Bounding an observable with 2-RDM conditions: 7 electrons in 6 orbitals of the radical anion of vinylacetylene with its C1–H6 bond stretched to 1.80 Å

C₄H₄⁻, the radical anion of vinylacetylene (SMILES C=CC#C, with its heavy atoms numbered from the left), with its C1–H6 bond stretched from 1.08 to 1.80 Å. Bond lengths in Å: C1–C2 1.40; C2–C3 1.37; C2–H7 1.10. We keep 7 electrons in 6 localized ROHF/6-31G orbitals of the doublet, and freeze the other 22. Filled in the mean field: 1 = σ(C2–H7), 2 = σ(C1–H6), 3 = π(C1–C2–C3). Half filled: 4 = sp(C1). Empty: 5 = σ*(C1–H6), 6 = σ*(C2–H7).

H = Σ h_pq E_pq + ½ Σ (pq|rs)(E_pq E_rs − δ_qr E_ps), where E_pq = a_p†a_q + b_p†b_q, and a and b annihilate up and down electrons. Our bounds are for this finite model, defined by these rounded integrals, with h_pq = h_qp, (pq|rs) = (qp|rs) = (rs|pq) and all others zero. Repulsion integrals under 10 were replaced by their mean field. All energies are in millihartree.
h11 = −2547, h22 = −1913, h33 = −2195, h44 = −1806, h55 = −1785, h66 = −1690, h12 = 52, h13 = −8, h14 = 13, h15 = −12, h16 = −242, h23 = −9, h24 = −134, h25 = −266, h26 = 17, h34 = 65, h35 = 23, h45 = 36, h46 = 4, h56 = 24
(11|11) = 667, (11|22) = 191, (11|33) = 388, (11|44) = 270, (11|55) = 245, (11|66) = 631, (22|22) = 490, (22|33) = 254, (22|44) = 327, (22|55) = 462, (22|66) = 196, (33|33) = 427, (33|44) = 340, (33|55) = 313, (33|66) = 394, (44|44) = 396, (44|55) = 376, (44|66) = 272, (55|55) = 511, (55|66) = 248, (66|66) = 644
(13|13) = 23, (15|15) = 10, (16|16) = 156, (24|24) = 33, (25|25) = 133, (34|34) = 73, (35|35) = 24, (36|36) = 16, (45|45) = 31
(11|14) = 12, (11|15) = 44, (11|24) = 18, (11|25) = 44, (11|26) = −23, (11|34) = 55, (11|35) = −38, (11|45) = −32, (11|56) = 14, (22|14) = −10, (22|15) = −22, (22|16) = 27, (22|25) = −22, (22|26) = 20, (22|34) = −60, (22|35) = 28, (22|45) = 52, (33|16) = 82, (33|24) = 25, (33|25) = 63, (33|34) = 20, (33|35) = −20, (33|45) = −32, (33|56) = 14, (44|12) = −12, (44|16) = 42, (44|24) = 48, (44|25) = 75, (44|34) = −65, (44|35) = 17, (55|12) = −13, (55|14) = −10, (55|15) = −21, (55|16) = 40, (55|24) = 13, (55|25) = 43, (55|26) = 15, (55|34) = −72, (55|35) = 39, (55|45) = 28, (66|14) = 12, (66|15) = 40, (66|24) = 18, (66|25) = 43, (66|26) = −23, (66|34) = 57, (66|35) = −40, (66|45) = −32, (66|56) = 15
(12|16) = −10, (12|25) = −12, (13|14) = 11, (13|36) = 16, (15|34) = 13, (16|34) = 18, (16|35) = −14, (16|56) = 16, (24|25) = 45, (24|34) = −18, (25|34) = −29, (25|35) = 15, (25|45) = −24, (25|56) = 11, (34|35) = −33

We want two-sided bounds on A = E51², twice the amplitude for moving a pair from σ(C2–H7) to σ*(C1–H6), in the lowest doublet. Which conditions matter for it? The variational 2-RDM (two-electron reduced density matrix) lower bound, or bootstrap, is a semidefinite program. Its unknowns are the one- and two-body moments (expectation values), and it minimizes ⟨H⟩ under conditions that the true state meets. The moments that it finds, the minimizer, need not be those of any state. They can be taken real, and averaged over spin rotations. For an open shell, averaging over rotations makes the program smaller but the bound weaker. We start with the sum rules ⟨N⟩ = 7, ⟨E_pq N⟩ = 7⟨E_pq⟩ and ⟨S²⟩ = ¾, and with ⟨O†O⟩ ≥ 0 for every O that removes two electrons (the P condition), adds two (Q) or moves one (G). To bound A, we minimize ⟨A⟩ or ⟨−A⟩ instead, with the ceiling ⟨H⟩ ≤ −8524.08, which is just above the energy of CISD (up to two electrons moved from 222100). We build several such CI states with the help of the exact eigenvector, and pick one with a small error. At each step we try further conditions, going on to larger ones, up to a limit, if none gains much. We shortlist them by their results, and from that list keep the cheapest that narrows the range at least nine tenths as much as the best. Tables also give the gain in the energy bound.

For orbital 1, say, α1 = a1†a1, β1 = b1†b1, α1′ = 1 − α1, n1 = E11, m1 = 2 − n1, q1 = n1 − 1, S1 is its spin, and z1, s1 and d1 project on zero, single and double occupation. A configuration lists the number of electrons in each orbital. We compare with a trial state, here the lowest doublet eigenvector, at −8525.115. Its main configurations, with their weights rounded down, are 222100 94.6%, 202120 2.9%, 022102 0.73%, 202210 0.48%, 212020 0.25%, 211210 0.18%. Numbers are computed in floating point unless they are called proved. Proved bounds are rounded outwards. Unproved energies and gains can be off by 1 in their last digit, as we round them so that they add up. Working uses the printed numbers, an expectation value given without working uses the unrounded moments, and a 0 may be a small number rounded.

The trial state has ⟨A⟩ = −0.0083. Adding λA to H, made Hermitian, would change its energy by λ⟨A⟩ − ½χλ² to second order, with χ = 0.918 per hartree. So actual states with a small extra energy g can shift ⟨A⟩ by about √(2χg). P, Q and G bound the energy by −8530.271, which is g = 6.191 below the ceiling, and that suggests a range of ±0.1066. Diagonalizing H + λA for all λ shows that actual doublet states within that g shift it by −0.1065 and +0.1065 at most.

Step 1. The range is −0.1602 to 0.1370, a width of 0.2972. We always look at the end that is further from the trial state's value. Here that is the lower end, the minimizer of ⟨A⟩. We show a few of the moments, rounded, in units of 10⁻⁴. We mostly pick ones that differ a lot from the trial state's, or that A or a test below depends on.
moment | meaning | trial state | minimizer
d5 | σ*(C1–H6) doubly occupied | 335 | 434
m1n5 | holes in σ(C2–H7) times electrons in σ*(C1–H6) | 20 | 368
m1n6 | holes in σ(C2–H7) times electrons in σ*(C2–H7) | 315 | 497
m3n6 | holes in π(C1–C2–C3) times electrons in σ*(C2–H7) | 10 | 169
S4·S5 | spin correlation of sp(C1) and σ*(C1–H6) | 4 | 103
E51² | a pair from σ(C2–H7) to σ*(C1–H6) | −83 | −1602
E61² | a pair from σ(C2–H7) to σ*(C2–H7) | −1745 | −1891
Against the trial state, the minimizer changes the terms of H that move no electrons by +19.36. Among the others, it saves most on moving a pair from σ(C2–H7) to σ*(C2–H7) (−2.27), then an electron from π(C1–C2–C3) to sp(C1) (−1.81), then two electrons from π(C1–C2–C3) to sp(C1) and σ*(C1–H6) (−1.75).

To find the numbered tests, we scan thousands of simple inequalities at the minimizer, and pick a few that it breaks, favouring short ones with a large estimated gain. For contrast, we sometimes add one that it meets.

(1) The spin of sp(C1) can couple to σ*(C1–H6) only while that holds one electron, and S4·S5 is −¾ in a singlet and ¼ in a triplet. So S4·S5 ≤ ¼ s5.
⟨¼ s5 − S4·S5⟩ = ¼(106) − 103 = −76.5, which is impossible. The trial state gives 25.6.

Erdahl's T1 condition is ⟨O†O + OO†⟩ ≥ 0 for any sum O of products of three annihilators. The three-body terms cancel.
(2) This tests the amplitude for moving a pair from σ(C2–H7) to σ*(C1–H6) with the T1 operators u = a1b1a6 and v = a5b5a6, writing (u,v) for ⟨u†v + vu†⟩.
(u,u) = ⟨α1β1α6 + α1′β1′α6′⟩ = ⟨½ n6 + z1 − ½ m1n6⟩ = ½(261) + 158 − ½(497) = 40
(v,v) = ⟨α5β5α6 + α5′β5′α6′⟩ = ⟨1 − n5 − ½ n6 + d5 + ½ n5n6⟩ = 10000 − 973 − ½(261) + 434 + ½(346) = 9503.5
(u,v) = ⟨a5†b5†b1a1⟩ = ⟨½ E51²⟩ = ½(−1602) = −801
For O = 12u + v, (O,O) = 144(40) + 9503.5 + 24(−801) = −3960.5, which is impossible. The trial state gives 8851.

(3) An odd number of electrons in σ(C2–H7), π(C1–C2–C3) and σ*(C2–H7) leaves a net spin. With Y = m1 + m3 − n6 − 1 and T = S1 − S3 + S6, Y + 2Tz is odd, so its square is at least 1, and averaging over rotations gives 3Y² + 4T² ≥ 3.
⟨Y²⟩ = ⟨1 − m1 − m3 + 3 n6 + 2 z1 + 2 z3 + 2 d6 + 2 m1m3 − 2 m1n6 − 2 m3n6⟩ = 10000 − 321 − 187 + 3(261) + 2(158) + 2(77) + 2(112) + 2(66) − 2(497) − 2(169) = 9769
⟨T²⟩ = ⟨¾ s1 + ¾ s3 + ¾ s6 − 2 S1·S3 + 2 S1·S6 − 2 S3·S6⟩ = ¾(5) + ¾(32) + ¾(36) − 2(0) + 2(−1) − 2(7) ≈ 39
⟨3Y² + 4T² − 3⟩ = 3(9769) + 4(39) − 30000 = −537, which is impossible. The trial state gives 50.

T2 is like T1, but for products of a creator followed by two annihilators. Braces limit O to some orbitals. Three sets in braces give the orbitals for each of O's three factors. Doublet or quartet limits O to that spin. We can ask that a few orbitals have a positive reduced density matrix, with only the electron numbers and spins that the other orbitals can complete. Its higher moments are new unknowns, shared with any other condition on those orbitals. A triangle inequality says that the probabilities of an occupation pattern on three spin orbitals and of its opposite have a nonnegative sum. The Brillouin conditions are ⟨[H, E_pq]⟩ = 0, which holds in any eigenstate.
A condition's cost is its number of Lagrange multipliers: one for an equation or inequality, and r(r + 1)/2 for each spin block with r rows, which makes 2034 for P, Q and G.
To search for good orbitals for a type of condition, we estimate the gains of many choices for the end that we look at, solve with up to three of the most promising, and list the best for that end. Other candidates may just take the orbitals of a numbered test. In all we solve with 16 conditions, and list 10. From a long list like this one we also drop some at random, but never the best of all for that end.
condition | cost | energy gain | least ⟨A⟩ | greatest ⟨A⟩ | width
(3) alone | 1 | 0.015 | −0.1579 | 0.1347 | 0.2926
(1) alone | 1 | 0.122 | −0.1588 | 0.1354 | 0.2942
density matrix of {4,5} | 15 | 0.144 | −0.1584 | 0.1352 | 0.2936
Brillouin conditions | 15 | 0.000 | −0.1599 | 0.1366 | 0.2965
T2 on {4,5} | 39 | 0.073 | −0.1588 | 0.1356 | 0.2944
density matrix of {1,5,6} | 104 | 0.612 | −0.1359 | 0.1154 | 0.2513
quartet T2 on {1,5,6}†{1,5,6}{2,5,6} | 171 | 0.352 | −0.1492 | 0.1264 | 0.2756
T1 on {1,3,5,6} | 220 | 0.471 | −0.1423 | 0.1209 | 0.2632
T2 on {1,5}†{1,5}{2,5,6} | 308 | 0.211 | −0.1501 | 0.1277 | 0.2778
all triangle inequalities | 440 | 0.094 | −0.1571 | 0.1337 | 0.2908
The Brillouin conditions close 0% of the energy gap, and under 1% of the range. We keep the density matrix of {1,5,6}.

Step 2. We look at the lower end, the minimizer of ⟨A⟩.
moment | meaning | trial state | minimizer
m1n5 | holes in σ(C2–H7) times electrons in σ*(C1–H6) | 20 | 257
m3n6 | holes in π(C1–C2–C3) times electrons in σ*(C2–H7) | 10 | 145
S4·S5 | spin correlation of sp(C1) and σ*(C1–H6) | 4 | 100
E43 | an electron from π(C1–C2–C3) to sp(C1) | 71 | 62
E51² | a pair from σ(C2–H7) to σ*(C1–H6) | −83 | −1359

(4) An odd number of electrons in σ(C2–H7), π(C1–C2–C3) and σ*(C2–H7) leaves a net spin. With Y = m1 + m3 − n6 − 1 and T = S1 + S3 + S6, Y + 2Tz is odd, so 3Y² + 4T² ≥ 3.
⟨Y²⟩ = ⟨1 − m1 − m3 + 3 n6 + 2 z1 + 2 z3 + 2 d6 + 2 m1m3 − 2 m1n6 − 2 m3n6⟩ = 10000 − 292 − 172 + 3(211) + 2(139) + 2(70) + 2(98) + 2(44) − 2(381) − 2(145) = 9819
⟨T²⟩ = ⟨¾ s1 + ¾ s3 + ¾ s6 + 2 S1·S3 + 2 S1·S6 + 2 S3·S6⟩ = ¾(13) + ¾(32) + ¾(15) + 2(1) + 2(−3) + 2(1) = 43
⟨3Y² + 4T² − 3⟩ = 3(9819) + 4(43) − 30000 = −371, which is impossible. The trial state gives 51.

(5) This tests the amplitude for moving an electron from π(C1–C2–C3) to sp(C1) with the T1 operators u = a1a3a6, v = a1a4a6 and w = a1a5a6.
(u,u) = ⟨α1α3α6 + α1′α3′α6′⟩ = ⟨½ n6 + ¼ m1m3 − ¼ m1n6 − ¼ m3n6 + ⅓ S1·S3 + ⅓ S1·S6 + ⅓ S3·S6⟩ = −16, which is already impossible
(v,v) = ⟨α1α4α6 + α1′α4′α6′⟩ = ⟨¼ m1 + ¼ n6 − ¼ m1q4 − ¼ m1n6 + ¼ q4n6 + ⅓ S1·S4 + ⅓ S1·S6 + ⅓ S4·S6⟩ = 3
(w,w) = ⟨α1α5α6 + α1′α5′α6′⟩ = ⟨½ m1 − ¼ m1n5 − ¼ m1n6 + ¼ n5n6 + ⅓ S1·S5 + ⅓ S1·S6 + ⅓ S5·S6⟩ = 2
(u,v) = ⟨−a4†a3α1′ + a4†a3α6⟩ = ⟨−⅙ E43m1 + ⅙ E43n6 − ⅙ E41E13 − ⅙ E63E46⟩ = −21
(u,w) = ⟨−a5†a3α1′ + a5†a3α6⟩ = ⟨−⅙ E53m1 + ⅙ E53n6 − ⅙ E51E13 − ⅙ E63E56⟩ = 7
(v,w) = ⟨−a5†a4α1′ + a5†a4α6⟩ = ⟨−⅙ E54m1 + ⅙ E54n6 − ⅙ E51E14 − ⅙ E64E56⟩ = 10
For O = 2u + v − w, (O,O) = 4(−16) + 3 + 2 + 4(−21) − 4(7) − 2(10) = −191, which is impossible. The trial state gives 8.7.

We solve with 17 conditions, and list 9.
condition | cost | energy gain | least ⟨A⟩ | greatest ⟨A⟩ | width
(5) with any coefficients | 6 | 0.100 | −0.1274 | 0.1086 | 0.2360
Brillouin conditions | 15 | 0.047 | −0.1349 | 0.1148 | 0.2497
(4) for every choice of orbitals | 20 | 0.037 | −0.1344 | 0.1138 | 0.2482
T1 on {1}{6}{3,4,5} | 27 | 0.348 | −0.1177 | 0.1007 | 0.2184
quartet T2 on {2,4,5} | 45 | 0.283 | −0.1331 | 0.1129 | 0.2460
T2 on {2,5}†{2,4,5}{2,4,5} | 192 | 0.553 | −0.1294 | 0.1096 | 0.2390
T1 on {1,2,4,5} | 220 | 0.900 | −0.1235 | 0.1046 | 0.2281
all triangle inequalities | 440 | 0.097 | −0.1337 | 0.1132 | 0.2469
doublet T2 on {1,2,3,4,5}†{2,4}{2,5} | 630 | 0.768 | −0.1271 | 0.1075 | 0.2346
We keep T1 on {1}{6}{3,4,5}.

Step 3. We look at the lower end, the minimizer of ⟨A⟩.
moment | meaning | trial state | minimizer
s4 | sp(C1) singly occupied | 9874 | 9754
S4·S5 | spin correlation of sp(C1) and σ*(C1–H6) | 4 | 100
S4·S6 | spin correlation of sp(C1) and σ*(C2–H7) | 0 | 6
E65 | an electron from σ*(C1–H6) to σ*(C2–H7) | −51 | −144
E51² | a pair from σ(C2–H7) to σ*(C1–H6) | −83 | −1177

(6) Let T = S1 + S4, the spin of σ(C2–H7) and sp(C1), and R = S − T. They must couple to spin ½, so T·S = ½(S² + T² − R²) is 0 if T² = 0, and otherwise has these ranges: T² = ¾, −¼ to ¾; T² = 2, −½ to 1. So T² − T·S ≥ 0.
⟨T·R⟩ = ⟨S1·S2 + S1·S3 + S1·S5 + S1·S6 + S2·S4 + S3·S4 + S4·S5 + S4·S6⟩ = −2 + (−1) + (−4) + (−2) + (−34) + 3 + 100 + 6 = 66
With T·S = T² + T·R, ⟨T² − T·S⟩ = ⟨−T·R⟩ = −66, which is impossible. The trial state gives 11.6.

(7) While sp(C1) holds one electron, the other orbitals have spin 0 or 1, to make ½ in all. Then S4·S = ½(S² + S4² − (S − S4)²) is ¾ or −¼. So S4·S ≤ ¾ s4.
⟨S4·S⟩ = ⟨¾ s4 + S1·S4 + S2·S4 + S3·S4 + S4·S5 + S4·S6⟩ = ¾(9754) + (−26) + (−34) + 3 + 100 + 6 = 7364.5
⟨¾ s4 − S4·S⟩ = ¾(9754) − 7364.5 = −49, which is impossible. The trial state gives 5.1.

T2′ extends T2 by letting each of its two squares add its own single annihilators, on any of the same orbitals, to O.
We solve with 22 conditions, and list 10.
condition | cost | energy gain | least ⟨A⟩ | greatest ⟨A⟩ | width
(6) alone | 1 | 0.099 | −0.1165 | 0.0997 | 0.2162
(7) alone | 1 | 0.080 | −0.1169 | 0.0998 | 0.2167
(6) for every choice of orbitals | 15 | 0.145 | −0.1160 | 0.0992 | 0.2152
Brillouin conditions | 15 | 0.086 | −0.1150 | 0.0974 | 0.2124
T1 on {2,5}{1,2,4}{1,4,5} | 181 | 0.848 | −0.1078 | 0.0916 | 0.1994
T2 on {2,3,4,5}†{2,5}{2,4,5} | 606 | 0.803 | −0.1096 | 0.0927 | 0.2023
T2′ on {2,4,5} | 606 | 0.747 | −0.1099 | 0.0930 | 0.2029
T1 on {1,2,4,5,6} | 875 | 1.208 | −0.1007 | 0.0865 | 0.1872
T1 on {1,2,5}{1,2,3,4}{1,2,4,5,6} | 1730 | 2.176 | −0.0906 | 0.0733 | 0.1639
T2′ on {2,3,4,5}†{1,2,4}{2,4,5} | 2511 | 1.221 | −0.1043 | 0.0874 | 0.1917
We keep T1 on {1,2,5}{1,2,3,4}{1,2,4,5,6}.

Step 4. We look at the lower end, the minimizer of ⟨A⟩.
moment | meaning | trial state | minimizer
m1 | holes in σ(C2–H7) | 164 | 218
z3 | π(C1–C2–C3) empty | 21 | 41
m1n5 | holes in σ(C2–H7) times electrons in σ*(C1–H6) | 20 | 133
S3·S5 | spin correlation of π(C1–C2–C3) and σ*(C1–H6) | 0 | −7
E51² | a pair from σ(C2–H7) to σ*(C1–H6) | −83 | −906

(8) Let T = S1 + S3 + S5, the spin of σ(C2–H7), π(C1–C2–C3) and σ*(C1–H6), and X = s5 − s1 − s3. If just 5 is singly occupied, X = 1 and a spin is left over, so T² ≥ ¾. Otherwise X ≤ 0. So T² ≥ ¾X.
⟨T² − ¾X⟩ = ⟨(3/2) s1 + (3/2) s3 + 2 S1·S3 + 2 S1·S5 + 2 S3·S5⟩ = (3/2)(14) + (3/2)(22) + 2(1) + 2(−4) + 2(−7) = 34, so it holds. The trial state gives 59.

(9) This tests the amplitude for moving an electron from σ(C1–H6) to π(C1–C2–C3) with the T2 operators u = b3†a3a5 and v = b3†a2a5.
(u,u) = ⟨α3β3′α5 + α3′β3α5′⟩ = ⟨½ m3 − z3 + ⅔ S3·S5⟩ = ½(104) − 41 + ⅔(−7) ≈ 6.3
(v,v) = ⟨α2β3′α5 + α2′β3α5′⟩ = ⟨½ m2 − ¼ m2m3 − ¼ m2n5 + ¼ m3n5 + ⅓ S2·S3 + ⅓ S2·S5 + ⅓ S3·S5⟩ = ½(770) − ¼(39) − ¼(1434) + ¼(142) + ⅓(−7) + ⅓(−23) + ⅓(−7) ≈ 40
(u,v) = ⟨−a3†a2 + a3†a2β3′ + a3†a2α5⟩ = ⟨−½ E32 + ½ m3E32 + ⅙ E32n5 − ⅙ E52E35⟩ = −½(−39) + ½(−28) + ⅙(−86) − ⅙(99) ≈ −25.3
For O = 2u + v, (O,O) = 4(6.3) + 40 + 4(−25.3) = −36, which is impossible. The trial state gives 22.8.

We solve with 19 conditions, and list 10.
condition | cost | energy gain | least ⟨A⟩ | greatest ⟨A⟩ | width
(9) with any coefficients | 3 | 0.045 | −0.0897 | 0.0725 | 0.1622
Brillouin conditions | 15 | 0.015 | −0.0893 | 0.0725 | 0.1618
density matrix of {2,3,5} | 104 | 0.074 | −0.0890 | 0.0719 | 0.1609
T2 on {2,5}†{2,5}{3,4,5} | 308 | 0.105 | −0.0884 | 0.0715 | 0.1599
density matrix of {2,3,4,5} | 846 | 0.778 | −0.0780 | 0.0613 | 0.1393
T1 on {1,2,3,4,5} | 875 | 0.250 | −0.0886 | 0.0705 | 0.1591
density matrices of {1,2,4,5} and {2,3,4,5} | 1692 | 0.975 | −0.0742 | 0.0570 | 0.1312
all of T1 | 2695 | 0.676 | −0.0838 | 0.0648 | 0.1486
quartet T2 on {1,2,3,4,5}†{1,3,4,5,6}{2,3,4,5,6} | 2850 | 0.695 | −0.0794 | 0.0625 | 0.1419
T2 on {1,2,3,4,5}†{2,3,4}{3,4,5} | 2950 | 0.512 | −0.0822 | 0.0654 | 0.1476
We keep the density matrices of {1,2,4,5} and {2,3,4,5}.

Step 5. We look at the lower end, the minimizer of ⟨A⟩.
moment | meaning | trial state | minimizer
m1 | holes in σ(C2–H7) | 164 | 202
m1n5 | holes in σ(C2–H7) times electrons in σ*(C1–H6) | 20 | 98
m3n6 | holes in π(C1–C2–C3) times electrons in σ*(C2–H7) | 10 | 45
E51² | a pair from σ(C2–H7) to σ*(C1–H6) | −83 | −742
E51E43 | electrons from σ(C2–H7) to σ*(C1–H6) and from π(C1–C2–C3) to sp(C1) | −197 | −386

We solve with 14 conditions, and list 8.
condition | cost | energy gain | least ⟨A⟩ | greatest ⟨A⟩ | width
Brillouin conditions | 15 | 0.020 | −0.0736 | 0.0565 | 0.1301
quartet T2 on {1,2,3,6} | 300 | 0.009 | −0.0737 | 0.0569 | 0.1306
T1 on {1}{1,2,3,5,6}{2,3,4,5,6} | 490 | 0.111 | −0.0725 | 0.0557 | 0.1282
density matrix of {1,3,5,6} | 846 | 0.337 | −0.0679 | 0.0507 | 0.1186
T1 on {1,2,4,5,6} | 875 | 0.060 | −0.0720 | 0.0564 | 0.1284
all of T1 | 2695 | 0.290 | −0.0691 | 0.0521 | 0.1212
quartet T2 | 4095 | 0.268 | −0.0688 | 0.0522 | 0.1210
T2′ on {1,2,3,4,5,6}†{1,3,5,6}{1,2,3,5,6} | 14076 | 0.477 | −0.0642 | 0.0470 | 0.1112
We keep T2′ on {1,2,3,4,5,6}†{1,3,5,6}{1,2,3,5,6}.

For comparison, we add whole conditions to P, Q and G in place of ours.
condition | cost | energy gap | width | width with the Brillouin conditions too
all of T1 | 2695 | 1.461 | 0.1559 | 0.1556
all of T2′ | 30201 | 0.143 | 0.0964 | 0.0963

For the member of the multiplet with Sz = S, which S₊ annihilates, instead of the average over rotations, P, Q and G alone would cost 5772 and leave an energy gap of 2.133.

For the conditions that we kept, the Lagrange multipliers write A and −A as constants plus terms with nonnegative expectation values (sum-of-squares certificates, too long to print). Rounding them and the trial state, checking in exact arithmetic and rounding the result outwards proves −0.0643 ≤ ⟨A⟩ ≤ 0.0470.